Is there a gap in a qubit chain with the moves 001 ↔ 010 and 011 ↔ 110?

Each site of an infinite chain has the states |0⟩, |1⟩, and H = Σhᵢ, where hᵢ acts on 3 consecutive sites as 2P₁ + 3P₂ + P₃, with orthogonal projectors on
P₁: |001⟩ − |010⟩
P₂: |011⟩ − 2|110⟩
P₃: the span of |100⟩, |101⟩, |111⟩
Bound Δ, the infimum of the positive spectrum over all finite defects and domain walls between zero-energy states.

All bounds are rounded outwards (lower ones down, upper ones up). The percentage width comes from the printed bounds, as does the percentage after “at least”, which is rounded down.

The moves conserve the count N(1). Up to period 3, the repeating pattern on which no term acts is 0.

Upper bounds. H maps a finite defect in such patterns only to other shapes and positions of it, and any positive level among these is at least Δ (z is the Bloch phase per step, tried at ±1). A search of hundreds of defects for low levels gave this example:
- …000 1 000… only hops, in steps of 1. On it H = 3 − z − z⁻¹. At z = 1 this is 1.

On 4 sites, h₁+h₂ splits the strings on which it acts into connected classes:
0001 0010 0100: [[1,−1,0], [−1,2,−1], [0,−1,2]], characteristic polynomial x³ − 5x² + 6x − 1, eigenvalues 0.198, 1.55, 3.25
0011 0101 0110 1100: [[8,−5,−6,0], [−5,10,0,0], [−6,0,15,−6], [0,0,−6,17]]/5, characteristic polynomial (x − 3)(25x³ − 175x² + 289x − 79), eigenvalues 0.340, 1.99, 3, 4.67
0111 1101 (and 1 more with this spectrum): [[8,−6], [−6,17]]/5, eigenvalues 1, 4
1000: 1
1001 1010: [[2,−1], [−1,2]], eigenvalues 1, 3
1111: 2

On 5 sites, h₁+h₂+h₃ has these lowest classes:
00001 00010 00100 01000: [[1,−1,0,0], [−1,2,−1,0], [0,−1,3,−1], [0,0,−1,2]], characteristic polynomial x⁴ − 8x³ + 20x² − 17x + 3, eigenvalues 0.236, 1.31, 2.40, 4.06
00011 00101 00110 01001 01010 01100 11000: [[8,−5,−6,0,0,0,0], [−5,15,0,−5,0,0,0], [−6,0,20,0,−5,−6,0], [0,−5,0,15,−5,0,0], [0,0,−5,−5,15,0,0], [0,0,−6,0,0,20,−6], [0,0,0,0,0,−6,17]]/5, eigenvalues 0.469, 1.89, 2.10, 2.84, …
00111 01011 01101 01110 11001 11010: [[13,−5,−6,0,0,0], [−5,13,0,−6,0,0], [−6,0,20,0,−6,0], [0,−6,0,20,0,−6], [0,0,−6,0,22,−5], [0,0,0,−6,−5,22]]/5, characteristic polynomial (x − 1)(5x − 14)(5x − 26)(25x³ − 325x² + 1314x − 1620), eigenvalues 1, 2.36, 14/5, 4.39, …
10000: 1
10001 10010 10100: [[2,−1,0], [−1,3,−1], [0,−1,3]], characteristic polynomial x³ − 8x² + 19x − 13, eigenvalues 1.20, 2.55, 4.25
10011 10101 10110 11100: [[13,−5,−6,0], [−5,15,0,0], [−6,0,20,−6], [0,0,−6,22]]/5, characteristic polynomial (x − 4)(25x³ − 250x² + 714x − 568), eigenvalues 1.34, 2.99, 4, 5.67

A short certificate, checked exactly, is M = 0.8{h₁,h₂} + 0.2{h₂,h₃} + {h₁,h₃} + ΣᵢΣ_P aᵢ(P) g(P) Pᵢ ≥ 0, where h = Σg(P) P:
projector | g | a₁, a₂, a₃ | g − Σa
P₁ | 2 | −0.2, 1.2, 0.12 | 0.88
P₂ | 3 | −0.2, 0.8, 1.52 | 0.88
P₃ | 1 | 0.01, −0.05, 0.16 | 0.88
The anticommutators have total weight 1 at each distance up to 2, as in H², and farther terms commute and have products ≥ 0. So the translates of M add up to at most H² − 0.88H, and Δ ≥ 0.88.

Lower bounds. Let εₘ be the least nonzero level of m consecutive terms with open ends. Terms more than 2 apart commute, so their products are ≥ 0, and ‖h‖ ≤ 3. Squaring the block and adding its translates, as Knabe did, then gives Δ ≥ (mεₘ − 2² × 3)/(m − 2), which no length below makes positive. More flexibly, a semidefinite program makes Σᵢⱼhᵢhⱼ/(m − |i − j|) − γΣhᵢ/m + Y⊗1 − 1⊗Y ≥ 0 on the block, where Y acts on the excited states of m − 1 terms, within each class of strings that they connect. Over all translates Y cancels and only distant products are missing, so H² ≥ γH and Δ ≥ γ.
m | largest matrix | εₘ ≥ | in the class of | unknowns in Y | γ | seconds
3 | 7 | 0.2359 | 00001 | 27 | 0.999999 | 0.03
4 | 13 | 0.2434 | 000001 | – | not run | <0.01
5 | 24 | 0.2448 | 0000001 | – | not run | <0.01
6 | 46 | 0.2450 | 00000001 | – | not run | 0.01
7 | 86 | 0.2451 | 000000001 | – | not run | 0.03
8 | 166 | 0.2451 | 0000000001 | – | not run | 0.06
9 | 314 | 0.2451 | 00000000001 | – | not run | 0.2

What mattered at m = 3. Each version of that inequality is limited by a worst block state (uncertified), whose products at distance 0, 1, … add up to about the best γ, in units of its energy. With Y = 0 it has 2, 57, 41% of its energy on successive terms, whereas Y forces equal shares.
version | % of its energy in the leading parts of h | products by distance | γ
Y = 0 | P₁: 75, P₃: 25 | 1.750, −2.333, 0.368 | none
full | P₃: 100 | 1.000, ≈0, ≈0 | 0.999999

So 0.999999 ≤ Δ ≤ 1, a width of under 0.001% of the upper bound. The level ε₉ ≤ 0.2452, with ≈0, ≈0, ≈0, <1, <1, 2, 9, 49, 40% of its energy on successive terms, lies at least 75% below Δ: the ends put it inside the bulk gap.